Temple and Schur bounds for Ni₃Cr₂ as a 5-site fragment of the triangular lattice

Sites 1, 2, 4 are Ni²⁺ (s = 1); sites 3, 5 are Cr³⁺ (s = 3/2). H = Σ J Sᵢ·Sⱼ over 6 bonds (model values, cm⁻¹):
J = 20 on 3–5
J = 10 on 1–2, 2–4
J = 9 on 2–3
J = 8 on 1–3, 3–4
Bound E(S), the lowest energy of total spin S, and find the ground state's spin.

Bounds are rounded outwards (lower ones down, upper ones up), and the squared elements w and the terms of Schur's sum are rounded up. Errors and differences come from the printed numbers.

With S(…) summing spins, H is H₀ = 10 S(1,4)·S₂ + 9 S(1,2,4,5)·S₃ plus V = −S₁·S₃ − S₃·S₄ + 11 S₃·S₅. If S(1,4), S(1,2,4) and S(1,2,4,5) have spins a, b and c, H₀ has Kambe's levels ε = −5 a(a+1) + 5 b(b+1) − 4.5 c(c+1) + 4.5 S(S+1) − 26.875. Piece by piece,
  −S₁·S₃ ≥ −1×(3/2) = −1.5
  −S₃·S₄ ≥ −(3/2)×1 = −1.5
  11 S₃·S₅ ≥ −11×(3/2)×(3/2 + 1) = −41.25
So V ≥ −1.5 − 1.5 − 41.25 = −44.25.

By Weyl, a sector's nth level is at least its nth ε − 44.25; ρ is this bound for n = 2. Its first Kambe state has ⟨H⟩ = η ≥ E, where each bond of V adds J × projection factors × the dot product of the groups it joins. V's squared elements w to other states follow from 6j symbols, and only nonzero ones are listed. Temple gives E ≥ η − Σw/(ρ − η) if η < ρ. The Schur complement gives E ≥ L if L < ρ and Σ w/(ε − 44.25 − L) ≤ η − L.

S = 1, 18 multiplets: (a, b, c) = (2, 1, 5/2) at ε = −77.25, (1, 1, 5/2) at −57.25, (2, 2, 5/2) at −57.25, (2, 1, 3/2) at −54.75, …
  η = −77.25 − 1×(3/10)×(−21/4) − 1×(3/10)×(−21/4) + 11×(3/5)×(−21/4) = −108.75, and ρ = −101.5.
  To (2, 2, 5/2) at −57.25: w = (−1 − 1)²×1701/8000 = 0.8505
  To (2, 1, 3/2) at −54.75: w = (−3×1 − 3×1 − 4×11)²×27/800 = 84.375
  To (2, 2, 3/2) at −34.75: w = (−1 − 1)²×27/4000 = 0.027
  Temple: E ≥ −108.75 − 85.2525/7.25 ≥ −120.51.
  Schur: L = −114.33 works, as 0.8505/12.83 + 84.375/15.33 + 0.027/35.33 ≤ 0.067 + 5.504 + 0.001 = 5.572 ≤ 5.58.

S = 2, 21 multiplets: (a, b, c) = (2, 2, 7/2) at ε = −70.75, (2, 1, 5/2) at −59.25, (1, 2, 7/2) at −50.75, (2, 3, 7/2) at −40.75, …
  η = −70.75 − 1×(5/21)×(−27/4) − 1×(5/21)×(−27/4) + 11×(3/7)×(−27/4) = −1391/14, between −99.358 and −99.357, and ρ = −103.5.
  To (2, 1, 5/2) at −59.25: w = (−1 − 1)²×9/35 < 1.029
  To (2, 3, 7/2) at −40.75: w = (−1 − 1)²×27/392 < 0.2756
  To (2, 2, 5/2) at −39.25: w = (−5×1 − 5×1 − 12×11)²×1/147 < 137.2
  To (2, 3, 5/2) at −9.25: w = (−1 − 1)²×1/735 < 0.005443
  Temple fails, as η ≥ ρ.
  Schur: L = −105.92 works, as 1.029/2.42 + 0.2756/20.92 + 137.2/22.42 + 0.005443/52.42 ≤ 0.426 + 0.014 + 6.12 + 0.001 = 6.561 ≤ 6.562.

S = 0, 7 multiplets: (a, b, c) = (2, 1, 3/2) at ε = −63.75, (1, 0, 3/2) at −53.75, (1, 1, 3/2) at −43.75, (2, 2, 3/2) at −43.75, …
  η = −63.75 − 1×(1/5)×(−15/4) − 1×(1/5)×(−15/4) + 11×(11/15)×(−15/4) = −92.5, and ρ = −98.
  To (2, 2, 3/2) at −43.75: w = (−1 − 1)²×9/20 = 1.8
  Temple fails, as η ≥ ρ.
  Schur: L = −98.01 works, as 1.8/10.01 ≤ 0.18 ≤ 5.51. Only L < ρ stops L from rising, although V doesn't couple the first state to the second.

Diagonalization certifies −111.5171 ≤ E(1) ≤ −111.5170. Errors from that upper end, relative to η − E ≈ −108.75 + 111.517 = 2.767, with Schur and Ritz keeping the lowest Kambe states exactly:
  Weyl: ≥ −121.5 (361%)
  Temple: ≥ −120.51 (325%)
  1 state: ≥ −114.33 (102%), ≤ −108.75 (100%)
  3 states: ≥ −114.32 (101%), ≤ −108.77 (99.3%)
  5 states: ≥ −111.84 (12%), ≤ −111.17 (13%)
  10 states: ≥ −111.5176 (0.022%), ≤ −111.5167 (0.011%)
Second-order perturbation theory, −108.75 − 0.8505/20 − 84.375/22.5 − 0.027/42.5 ≈ −112.54, is too low by 37% of η − E.

For other spins Weyl gives E(3) ≥ −98.5 from (2, 3, 9/2), E(4) ≥ −62.5 from (2, 3, 9/2), E(5) ≥ −17.5 from (2, 3, 9/2), and no less for the rest. So S = 1 is lowest, by between −105.92 + 111.517 = 5.597 and −99.357 + 111.5171 = 12.1601 cm⁻¹.